Certifying the spin gap of a C₁₂H₁₂ non-Kekulé diradical with one pentagon in the Hubbard model

The molecule is C₁₂H₁₂, with the SMILES [CH2]C(=C)C=CC1=CC(=C)C([CH2])=C1. Its 12 carbons, numbered in that order, have one π orbital each, and the 12 bonds are 1–2–3, 4–5–6–7–8–9, 10–11, 2–4, 6–12, 8–10 and 10–12. The Hamiltonian is H = −t Σ hᵢⱼ + U Σ nᵢ↑nᵢ↓, where hᵢⱼ = Σσ (c†ᵢσ cⱼσ + h.c.) hops along a bond. Here t = 1 and U = 1.5, so energies are in units of t.

For 12 π electrons in this finite lattice model, E(S) is the lowest energy with total spin S. Which spin lies lowest, and by how much?

Bounds are rounded outwards (lower ones down, upper ones up). Gaps and ratios come from the rounded numbers.

The Hückel levels are −2.308, −1.871, −1.342, −1, −0.534, 0 (twice), 0.424, 0.865, 1.712, 2 and 2.055, so 12 free electrons leave an open shell, with two in the two orbitals at 0. That level is spanned by |1⟩ − |3⟩ and |7⟩ − |9⟩ + |11⟩ − |12⟩, which share no atom. The odd ring on atoms 6, 7, 8, 10 and 12 puts the graph outside Lieb's theorem. The table has the first four of the seven possible spins.

S | multiplets | free electrons | E(S) ≤ (Lanczos vector)
0 | 226,512 | −14.11 | −10.4265
1 | 382,239 | −14.11 | −10.4127
2 | 196,625 | −13.15 | −9.7632
3 | 44,044 | −11.29 | −8.4472

The trial states suggest Δ = E(1) − E(0) ≈ 0.0138, but a positive lower bound on Δ needs a lower bound on E(1) above −10.4265. We minimize ⟨H⟩ over moments for which ⟨A†B⟩ is a positive semidefinite matrix, and verify the dual solution in interval arithmetic. The sector enters as ⟨A†Z⟩ = 0 for Z = Σnᵢ − 12 and the total Sᶻ − S and S⁺, which annihilate a multiplet's top state. Moments are averaged over the four permutations of the atoms that preserve H. Rung 0 draws A and B from 1, cᵢσ, nᵢ, nᵢ↑nᵢ↓, cᵢ↑cᵢ↓ and the spins Sᵢ, and each later rung adds a family, all together with adjoints, spin-rotated images and i ↔ j.

rung | added | moments | seconds | E(0) ≥ | E(1) ≥ | Δ ≥ | Δ ≤
0 | – | 257 and 467 | 0.5 | −14.0870 | −14.0870 | −3.6605 | 3.6743
1 | nᵢ↓cᵢ↑ on the 12 atoms | 358 and 669 | 0.8 | −10.9883 | −10.8001 | −0.3736 | 0.5756
2 | Sᶻᵢcⱼ↑ + S⁻ᵢcⱼ↓ on the 12 bonds | 704 and 1387 | 4.7 | −10.6726 | −10.5837 | −0.1572 | 0.2599
3 | Sᶻᵢcₖ↑ + S⁻ᵢcₖ↓ on the 16 pairs i, k two bonds apart | 1429 and 2990 | 30 | −10.5351 | −10.4990 | −0.0725 | 0.1224
4 | c†ᵢσ cⱼσ′ and cᵢσ cⱼσ′ on the 12 bonds | 1768 and 3877 | 51 | −10.5318 | −10.4956 | −0.0691 | 0.1191

No rung proves Δ > 0: the last leaves 0.0829 between the bounds on E(1), which is 6.0 times the expected gap. The differences of each rung's two lower bounds, 0.1882, 0.0889, 0.0361 and 0.0362 from rung 1 on, are only estimates. At rung 2, a rotation-invariant mixture with only ⟨S²⟩ ≥ 2 has 704 moments and gives E(1) ≥ −10.6747, a loss of 0.0910. Keeping Sᶻ = 1 but dropping the condition on S⁺ gives −10.5850, a loss of 0.0013.

Some uncertified moments at rung 4, beside the symmetry-averaged trial states', are:

moment | S = 0, optimum | S = 0, trial | S = 1, optimum | S = 1, trial
⟨Sᶻ₁⟩ | 0.000 | 0.000 | 0.277 | 0.277
⟨Sᶻ₂⟩ | 0.000 | 0.000 | −0.045 | −0.046
⟨Sᶻ₄⟩ | 0.000 | 0.000 | 0.011 | −0.002
⟨Sᶻ₅⟩ | 0.000 | 0.000 | −0.007 | −0.011
⟨Sᶻ₆⟩ | 0.000 | 0.000 | −0.020 | −0.032
⟨Sᶻ₇⟩ | 0.000 | 0.000 | 0.142 | 0.159
⟨Sᶻ₈⟩ | 0.000 | 0.000 | −0.020 | −0.028
⟨Sᶻ₉⟩ | 0.000 | 0.000 | 0.132 | 0.138
⟨h₁₂⟩ | 1.216 | 1.225 | 1.218 | 1.232
⟨h₂₄⟩ | 0.833 | 0.814 | 0.826 | 0.793
⟨h₄₅⟩ | 1.540 | 1.560 | 1.535 | 1.577
⟨h₅₆⟩ | 0.884 | 0.867 | 0.883 | 0.845
⟨h₆₇⟩ | 1.132 | 1.140 | 1.129 | 1.147
⟨h₇₈⟩ | 1.032 | 1.010 | 1.028 | 1.009
⟨h₈₉⟩ | 1.427 | 1.457 | 1.423 | 1.458
⟨h₈,₁₀⟩ | 0.694 | 0.673 | 0.697 | 0.673
electrons per orbital at −0.534 | 1.887 | 1.889 | 1.870 | 1.905
electrons per orbital at 0.000 | 0.989 | 1.000 | 0.993 | 1.000
electrons per orbital at 0.424 | 0.142 | 0.115 | 0.155 | 0.101
electrons per orbital at 0.865 | 0.056 | 0.059 | 0.059 | 0.059

For other values of U the first rungs give these lower bounds on Δ.

U | E(0) ≤ | E(1) ≤ | difference | rung 1 | rung 2
1 | −11.535 | −11.527 | 0.008 | −0.195 | −0.088
2 | −9.433 | −9.414 | 0.019 | −0.554 | −0.229
4 | −6.496 | −6.470 | 0.026 | −1.042 | −0.427
8 | −3.725 | −3.705 | 0.020 | −1.100 | −0.417
16 | −1.941 | −1.930 | 0.011 | −0.739 | −0.247